Bottom of the lowest band, from local energies, in a body-centred orthorhombic lattice with space group Imm2

A particle in the infinite continuum has H = −∇² + V, where

V = C₁ + 0.8 C₂ + C₃
C₁ = cos x cos y
C₂ = cos x cos z
C₃ = cos y sin z

The coordinates are the phases bᵢ·r of the conventional cell's reciprocal basis, so ∇² = ∂x² + 1.5∂y² + 2∂z², with energies in units of ħ²b₁²/2m. Reciprocal vectors G = (h, j, l) have integer entries with h + j + l even, and |G|² = h² + 1.5j² + 2l². Bound the least energy E₀, which is measured from V's mean.

Bounds and percentage ranges are rounded outwards (lower limits down, upper ones up). Percentages come from the printed numbers.

Term by term V ≥ −(1×1 + 0.8×1 + 1×1) = −2.8, and subdividing the cell proves V ≥ v = −2.29. To improve on E₀ ≥ −2.29, write H = (∇ + ∇S)†·(∇ + ∇S) + ε, with S real and periodic. Here ε = V + ∇²S − |∇S|² is the local energy of exp(−S). The first term is nonnegative and annihilates exp(−S), so min ε ≤ E₀ ≤ max ε (Barta).

Build S from C₁, C₂ and C₃. Each symmetrized wave C below has −∇²C = tC, so its coefficient in ∇Cᵢ·∇Cⱼ is that in CᵢCⱼ times (tᵢ + tⱼ − t)/2.

wave | t | size at most
C₁ | 2.5 | 1
C₂ | 3 | 1
C₃ | 3.5 | 1
C₄ = cos x sin z | 3 | 1
C₅ = cos y cos z | 3.5 | 1
C₆ = cos 2x | 4 | 1
C₇ = cos 2y | 6 | 1
C₈ = cos 2x cos y cos z | 7.5 | 1
C₉ = cos 2z | 8 | 1
C₁₀ = cos x cos 2y sin z | 9 | 1
C₁₁ = cos 2x cos 2y | 10 | 1
C₁₂ = cos x cos y sin 2z | 10.5 | 1
C₁₃ = cos 2x cos 2z | 12 | 1
C₁₄ = cos 2y cos 2z | 14 | 1

C₁² = 1/4 + (1/4) C₆ + (1/4) C₇ + (1/4) C₁₁, so |∇C₁|² = 5/8 + (1/8) C₆ − (1/8) C₇ − (5/8) C₁₁
C₁C₂ = (1/2) C₅ + (1/2) C₈, so ∇C₁·∇C₂ = (1/2) C₅ − (1/2) C₈
C₁C₃ = (1/2) C₄ + (1/2) C₁₀, so ∇C₁·∇C₃ = (3/4) C₄ − (3/4) C₁₀
C₂² = 1/4 + (1/4) C₆ + (1/4) C₉ + (1/4) C₁₃, so |∇C₂|² = 3/4 + (1/4) C₆ − (1/4) C₉ − (3/4) C₁₃
C₂C₃ = (1/2) C₁₂, so ∇C₂·∇C₃ = −C₁₂
C₃² = 1/4 + (1/4) C₇ − (1/4) C₉ − (1/4) C₁₄, so |∇C₃|² = 7/8 + (1/8) C₇ + (1/8) C₉ + (7/8) C₁₄

For S = s₁C₁ + s₂C₂ + s₃C₃, ε has mean −0.625 s₁² − 0.75 s₂² − 0.875 s₃², and its terms include C₁ times 1 − 2.5 s₁, C₂ times 0.8 − 3 s₂ and C₃ times 1 − 3.5 s₃.

The coefficients 0.4, 4/15 and 2/7 would make ∇²S cancel V. Tuned for a term-by-term estimate, S = 0.37 C₁ + 0.26 C₂ + 0.28 C₃ gives
ε = −0.2048625 + 0.075 C₁ + 0.02 C₂ + 0.02 C₃ − 0.1554 C₄ − 0.0962 C₅ − 0.0340125 C₆ + 0.0073125 C₇ + 0.0962 C₈ + 0.0071 C₉ + 0.1554 C₁₀ + 0.0855625 C₁₁ + 0.1456 C₁₂ + 0.0507 C₁₃ − 0.0686 C₁₄.
The waves add up to at most 1.0171 in size, so E₀ ≥ −1.222.

Tuned for the true minimum, S = 0.28 C₁ + 0.21 C₂ + 0.25 C₃ gives
ε = −0.1367625 + 0.3 C₁ + 0.17 C₂ + 0.125 C₃ − 0.105 C₄ − 0.0588 C₅ − 0.020825 C₆ + 0.0019875 C₇ + 0.0588 C₈ + 0.0032125 C₉ + 0.105 C₁₀ + 0.049 C₁₁ + 0.105 C₁₂ + 0.033075 C₁₃ − 0.0546875 C₁₄.
At (0, π, π), ε ≈ −0.595, and subdivision proves −0.622 ≤ ε ≤ 0.51 everywhere.

Since min ε is concave in S, it can be maximized numerically, and then proved by subdivision. The listed waves join S in order of their terms' sizes in the last ε above. The shortfall is measured from the upper end of −0.2316 ≤ E₀ ≤ −0.2315, which Ritz's method and a Schur complement give in 681 fully symmetric functions (the ground state is positive, so it has that symmetry).

waves in S | rounded coefficients of C₁, C₂, C₃ | E₀ ≥ | relative shortfall | time
C₁, C₂ and C₃ | 0.28, 0.21, 0.25 | −0.620 | 168% | 67 ms
+ C₄, C₁₀ | 0.34, 0.23, 0.24 | −0.506 | 119% | 0.1 s
+ C₅, C₈, C₁₂ | 0.33, 0.24, 0.23 | −0.410 | 77% | 0.3 s
+ C₆, C₇, C₉, C₁₁, C₁₃, C₁₄ | 0.39, 0.25, 0.27 | −0.294 | 27% | 0.6 s
+ 14 more from the previous row's ε | 0.40, 0.26, 0.27 | −0.269 | 16% | 0.7 s

Second-order perturbation theory gives −1²×(1/4)/2.5 − 0.8²×(1/4)/3 − 1²×(1/4)/3.5 ≈ −0.22476, which is provably too high, by 2.9% to 3.0% of |E₀|.

Scale V by λ, and compare the first row's bound and relative shortfall with those of the Schur complement on the 6 functions of least t, which lowers λV among the rest to a floor proved afresh for each λ. Barta's bounds use the unrounded coefficients.

λ | E₀ at most | floor of λV | rounded coefficients in S | Barta | Schur
0.25 | −0.0140784 | −0.571 | 0.091, 0.065, 0.074 | −0.0506 (259%) | −0.0140825 (0.029%)
1 | −0.2315 | −2.29 | 0.28, 0.21, 0.25 | −0.620 (168%) | −0.2374 (2.5%)
4 | −3.47 | −9.13 | 0.69, 0.52, 0.66 | −4.81 (39%) | −5.94 (71%)
16 | −24.4 | −36.5 | 1.5, 1.2, 1.5 | −26.7 (9.4%) | −37.0 (52%)

Barta's bound is the higher only at λ = 4 and 16.